Temple and Schur bounds for Ni₄ as a cubane

All 4 sites are Ni²⁺ (s = 1). H = Σ J Sᵢ·Sⱼ over 6 bonds (model values, cm⁻¹):
J = 20 on 1–2, 1–3, 2–3
J = −5 on 3–4
J = −4 on 1–4
J = −3 on 2–4
Bound E(S), the lowest energy of total spin S, and find the ground state's spin.

Bounds are rounded outwards (lower ones down, upper ones up), and the squared elements w and the terms of Schur's sum are rounded up. Errors and differences come from the printed numbers.

With S(…) summing spins, H is H₀ = 20 S₁·S₃ + 20 S(1,3)·S₂ − 4 S(1,2,3)·S₄ plus V = S₂·S₄ − S₃·S₄. If S(1,3) and S(1,2,3) have spins a and b, H₀ has Kambe's levels ε = 12 b(b+1) − 2 S(S+1) − 56. Piece by piece,
  S₂·S₄ ≥ −1×(1 + 1) = −2
  −S₃·S₄ ≥ −1×1 = −1
So V ≥ −2 − 1 = −3.

By Weyl, a sector's nth level is at least its nth ε − 3; ρ is this bound for n = 2. Its first Kambe state has ⟨H⟩ = η ≥ E, where each bond of V adds J × projection factors × the dot product of the groups it joins. V's squared elements w to other states follow from 6j symbols, and only nonzero ones are listed. Temple gives E ≥ η − Σw/(ρ − η) if η < ρ. The Schur complement gives E ≥ L if L < ρ and Σ w/(ε − 3 − L) ≤ η − L.

S = 1, 6 multiplets: (a, b) = (1, 0) at ε = −60, (0, 1) at −36, (1, 1) at −36, (2, 1) at −36, …
  η = −60 + 0 + 0 = −60, and ρ = −39.
  To (0, 1) at −36: w < 0.444445
  To (1, 1) at −36: w = (2×1 + 1)²×1/3 = 3
  To (2, 1) at −36: w < 0.555556
  Temple: E ≥ −60 − 4.000001/21 ≥ −60.191.
  Schur: L = −60.189 works, as 0.444445/21.189 + 3/21.189 + 0.555556/21.189 ≤ 0.020976 + 0.141583 + 0.02622 = 0.188779 ≤ 0.189.

S = 2, 6 multiplets: (a, b) = (0, 1) at ε = −44, (1, 1) at −44, (2, 1) at −44, (1, 2) at 4, …
  η = −44 + 1 + 0 = −43. The lowest ε is degenerate, so Weyl's E ≥ −47 stands.

Diagonalization certifies −60.165667 ≤ E(1) ≤ −60.165666. Errors from that upper end, relative to η − E ≈ −60 + 60.165666 = 0.165666, with Schur and Ritz keeping the lowest Kambe states exactly:
  Weyl: ≥ −63 (1711%)
  Temple: ≥ −60.191 (15%)
  1 state: ≥ −60.189 (14%), ≤ −60 (100%)
  4 states: ≥ −60.165672 (<0.01%), ≤ −60.16554 (0.076%)
Second-order perturbation theory, −60 − 0.444445/24 − 3/24 − 0.555556/24 ≈ −60.16667, is too low by 0.61% of η − E.

For other spins Weyl gives E(0) ≥ −35 from (0, 1), E(3) ≥ −11 from (1, 2), E(4) ≥ 45 from (2, 3). So S = 1 is lowest, by between −47 + 60.165666 = 13.165666 and −43 + 60.165667 = 17.165667 cm⁻¹.